The saturation field of the extended Hubbard model on the chain of linked squares

Spin-½ electrons move on an infinite one-dimensional lattice with sites A, B, C and D in each cell. Each cell's bonds, with the far end's cell offset in brackets, are of two types:
  α (in squares): A–B, A–C, B–D, C–D, with t = 1
  β (links): D–A(1), with t = 1.5
Coordination numbers are 3 for A and D, and 2 for B and C.

  H = Σ_bonds [−t T_ij + V n_i n_j] + Σ_sites U d_i,

with T_ij = Σ_σ (c†_iσ c_jσ + h.c.), n_i = n_i↑ + n_i↓ and d_i = n_i↑ n_i↓. Here V = 2 and U = 6. There is n = 1 electron per site. A field adds −ω times the total Sᶻ. What is the least ω = ω_c at which the state with all spins up is a ground state?

Bounds are rounded outwards (lower ones down, upper ones up), and Lanczos's values of Δ up; a tiny safety margin can shift even round values. Percentages come from the printed bounds.

A lower bound on ω_c. The polarized state cannot hop, and is an eigenstate of H with energy 2.5 per site. If one flipped spin changes H by Δ, a dilute gas of them wins for ω < −Δ. Apply 2 S⁻_A − S⁻_B − S⁻_C + 2 S⁻_D, summed over the cells R with phase exp(ikR) at k = π. Lanczos's recursion from this state has the diagonal elements 0, 4, 2750/489, ≈5.7460, ≈6.8211 and squared couplings 14.4, 12.225, ≈12.107, ≈5.9180. Numbers marked ≈ are rounded from exact fractions, which the later steps use. Two vectors give Δ = 2 − √(4 + 14.4) ≤ −2.2895, and further ones −2.7326, −2.8281 and −2.8369.
A larger basis has every configuration, up to translation, that H reaches in a few steps from a flip within one site. With 134 of them, the lowest Δ is about −2.459 at k = 0, −2.513 at π/6, −2.613 at π/3, −2.707 at π/2, −2.779 at 2π/3, −2.824 at 5π/6 and −2.839 at π. At k = π the proved bounds are:
steps | configurations | ω_c is at least
1 | 14 | 2.3877
2 | 26 | 2.7891
3 | 38 | 2.8318
4 | 48 | 2.8375
6 | 70 | 2.8386
Going on to 134 configurations adds nothing at this precision.
The flip can also fall apart. A hole at k = π changes H by at most −8.4075, and a distant down electron at k = 0 by at most 8.2345, so ω_c ≥ 0.173, which is no better.

An upper bound. Spread the terms of one cell of H − ωSᶻ − μ Σ n_i over equivalent places in a cluster operator h, or in several (I, II, …). The whole is then a positive sum of symmetric copies of these, so if all spins up is lowest in each, it is an exact ground state. The table has the least ω for which this was proved, with each type of term's total shared equally and with the shares optimized. In equal sharing, each of several clusters counts once for every symmetric copy that it has per cell. The equivalent sites are A ~ D and B ~ C. Sites are named by position, so B1 is site B of cell 1.
row | sites | bonds | equal weights | optimized | excess over 2.8386 | seconds
(a) | D0 A1; A0 B0 | 1β; 1α | 9.001 | 5.244 | 85% | 0.1
(b) | B0 D0 A1 | 1α 1β | 7.205 | 4.194 | 48% | 0.1
(c) | B0 C0 D0 A1 | 2α 1β | 6.983 | 3.553 | 25% | 0.1
(d) | A0 B0 C0 D0 A1 | 4α 1β | 5.755 | 3.139 | 11% | 0.3
(e) | D0 A1 B1 C1 D1 A2 | 4α 2β | 6.109 | 2.975 | 4.8% | 0.8
(f) | B0 D0 A1 B1 C1 D1 A2 | 5α 2β | 4.708 | 2.938 | 3.5% | 3
(g) | A0 B0 C0 D0 A1 B1 C1 | 6α 1β | 4.422 | 2.953 | 4.0% | 4

Row (a), with sites numbered from 1 as listed, has bonds β 12 in I and α 12 in II. At ω = 5.25 and μ = 8.763, take
  h on I = −1.5 T_12 + 8.228(d_1 + d_2)/2 + 2 n_1 n_2 − 4.876(n_1 + n_2)/2 − 4.252(Sᶻ_1 + Sᶻ_2)/2.
  h on II = −4 T_12 + 3.772 d_1 + 12 d_2 + 8 n_1 n_2 − 12.65 n_1 − 17.526 n_2 − 6.248 Sᶻ_1 − 10.5 Sᶻ_2.
All spins up has −5.002 and −30.55. With Sᶻ lower by ½, 1, 3/2, … the lowest levels exceed that by about 0.001, 0.002, 2.13, 4.25 on I; 0.14, 0.01, 9.31, 16.75 on II. So ω_c ≤ 5.25. The table's 5.244 has a separate certificate, not shown, with less rounded coefficients.

Row (b) has bonds α 12, β 23. At ω = 4.2 and μ = 8.332, take
  h = −4 T_12 − 1.5 T_23 + 13.035 d_2 − 1.035 d_3 + 12 d_1 + 8 n_1 n_2 + 2 n_2 n_3 − 15.15 n_2 − 1.514 n_3 − 16.664 n_1 − 6.805 Sᶻ_2 − 1.595 Sᶻ_3 − 8.4 Sᶻ_1.
All spins up has −31.728. The levels exceed that by about 0.003, 0.008, 0.11, 2.33, 13.51, 16.80. So ω_c ≤ 4.2. The table's 4.194 has a separate certificate.

Row (d) has bonds α 12 13 24 34, β 45. At ω = 3.15 and μ = 7.934, take
  h = −1.554(T_12 + T_13)/2 − 2.446(T_24 + T_34)/2 − 1.5 T_45 + 0.324 d_1 + 10.453 d_4 + 1.223 d_5 + 12(d_2 + d_3)/2 + 1.032(n_1 n_2 + n_1 n_3)/2 + 6.968(n_2 n_4 + n_3 n_4)/2 + 2 n_4 n_5 − 0.739 n_1 − 13.042 n_4 − 2.087 n_5 − 15.868(n_2 + n_3)/2 − 1.114 Sᶻ_1 − 3.453 Sᶻ_4 − 1.733 Sᶻ_5 − 6.3(Sᶻ_2 + Sᶻ_3)/2.
All spins up has −28.036. The levels exceed that by about 0.003, 0.008, 0.01, 0.48, 2.19, 3.47, 5.45, 6.75, 10.99, 12.60. So ω_c ≤ 3.15. The table's 3.139 has a separate certificate.

Row (e) has bonds α 23 24 35 45, β 12 56. At ω = 2.98 and μ = 8.021, take
  h = −4(T_23 + T_24 + T_35 + T_45)/4 − 1.5(T_12 + T_56)/2 + 0.595(d_1 + d_6)/2 + 11.405(d_2 + d_5)/2 + 12(d_3 + d_4)/2 + 8(n_2 n_3 + n_2 n_4 + n_3 n_5 + n_4 n_5)/4 + 2(n_1 n_2 + n_5 n_6)/2 − 1.79(n_1 + n_6)/2 − 14.252(n_2 + n_5)/2 − 16.042(n_3 + n_4)/2 − 1.659(Sᶻ_1 + Sᶻ_6)/2 − 4.301(Sᶻ_2 + Sᶻ_5)/2 − 5.96(Sᶻ_3 + Sᶻ_4)/2.
All spins up has −28.044. The levels exceed that by about 0.07, 0.003, 0.004, 0.17, 0.98, 1.51, 2.89, 3.95, 6.18, 7.26, 10.85, 11.92. So ω_c ≤ 2.98. The table's 2.975 has a separate certificate.

Row (f) is best, and equal weights reach only 4.422. Result: 2.8386 ≤ ω_c ≤ 2.938. So no larger complex can lie more than 0.0994 per flip below the best of the trial states. The upper bound comes from row (f), by a separate certificate that is not shown.